Gap of a frustration-free condensate with 4 modes

N bosons with annihilators a, b, c, d have the Hamiltonian H/N, where H = 2B₁†B₁ + 2B₂†B₂ + 2B₃†B₃ + B₄†B₄ + 3B₅†B₅ and
B₁ = ab − 2d²
B₂ = 4ad − b²
B₃ = bc − bd
B₄ = bc − 2cd
B₅ = cd − d²
Bound the least nonzero level Δ as N → ∞.

All bounds are rounded outwards (lower ones down, upper ones up). The percentage width comes from the printed bounds.

H is a sum of positive terms hᵢⱼ, one for each pair of particles. On monomials in the creation operators it acts by differentiation, and is an integer matrix. Two particles: H = [[2,0,0,0,−8], [0,3,−2,−2,0], [0,−2,2,0,0], [0,−2,0,7,−6], [−4,0,0,−3,22]] on ab,bc,bd,cd,d²; H = [[32,−16], [−8,4]] on ad,b²; and H = 0 on any other pair. So a pair term has norm 36.

Upper bounds. A condensate φ on which every B vanishes has zero energy. Move one boson to an eigenvector of the weighted sum of ∇B∇Bᵀ/|φ|². That state is an eigenstate of H/N up to an error of order 1/√N, so each nonzero eigenvalue x is at least Δ. A search for condensates with low x gave these examples. By amplitudes a:b:c:d,
1:0:0:0 has [[0,0,0,0], [0,2,0,0], [0,0,0,0], [0,0,0,32]], x²(x − 2)(x − 32) = 0, so Δ ≤ 2.
0:0:1:0 has [[0,0,0,0], [0,3,0,−2], [0,0,0,0], [0,−2,0,7]], x²(x² − 10x + 17) = 0, so Δ ≤ 5 − 2√2 ≤ 2.172.
6:0:1:0 has [[0,0,0,0], [0,75,0,−2], [0,0,0,0], [0,−2,0,1159]]/37, x²(1369x² − 45658x + 86921) = 0, so Δ ≤ 2.027.
1:2:1:1 has [[40,−28,0,16], [−28,35,0,−42], [0,0,11,−11], [16,−42,−11,79]]/7, x(49x³ − 1155x² + 6094x − 6776) = 0, so Δ ≤ 1.524.

Lower bounds. H² sums products of pair terms that coincide (≥ 0), share one particle (T) or are disjoint (R ≥ 0). If T + tR ≥ κH for n particles and some fixed t, averaging over the n-subsets of N particles gives T + tR(n − 3)/(N − 3) ≥ κH(N − 2)/(n − 2). For large N the left side is at most H², so Δ ≥ κ/(n − 2).

Lower bounds on Δ as n grows. Knabe's version uses only the n-particle gap ε and the pair term's norm, and the other columns are κ/(n − 2):
n | largest matrix | gap ε of H ≥ | Knabe (ε − 36)/(n − 2) | t = 0 | t = 1 | t = 100 | seconds
3 | 16 | 0.3937 | none | fails (≈ −16) | fails (≈ −16) | fails (≈ −16) | 0.01
4 | 30 | 1.148 | none | fails (≈ −9.0) | fails (≈ −6.9) | fails (≈ −3.0) | 0.02
5 | 50 | 2.217 | none | fails (≈ −6.2) | fails (≈ −3.8) | 0.563 | 0.02
7 | 112 | 5.133 | none | fails (≈ −3.4) | fails (≈ −1.4) | 1.447 | 0.05
10 | 275 | 11.33 | none | fails (≈ −1.7) | fails (≈ −0.10) | 1.512 | 0.3

So 1.512 ≤ Δ ≤ 1.524, a width of 0.79% of the upper bound. A worst state (uncertified) at n = 10, t = 100 has mean composition 14:52:21:13%, against 14.3:57.1:14.3:14.3% for the best condensate above.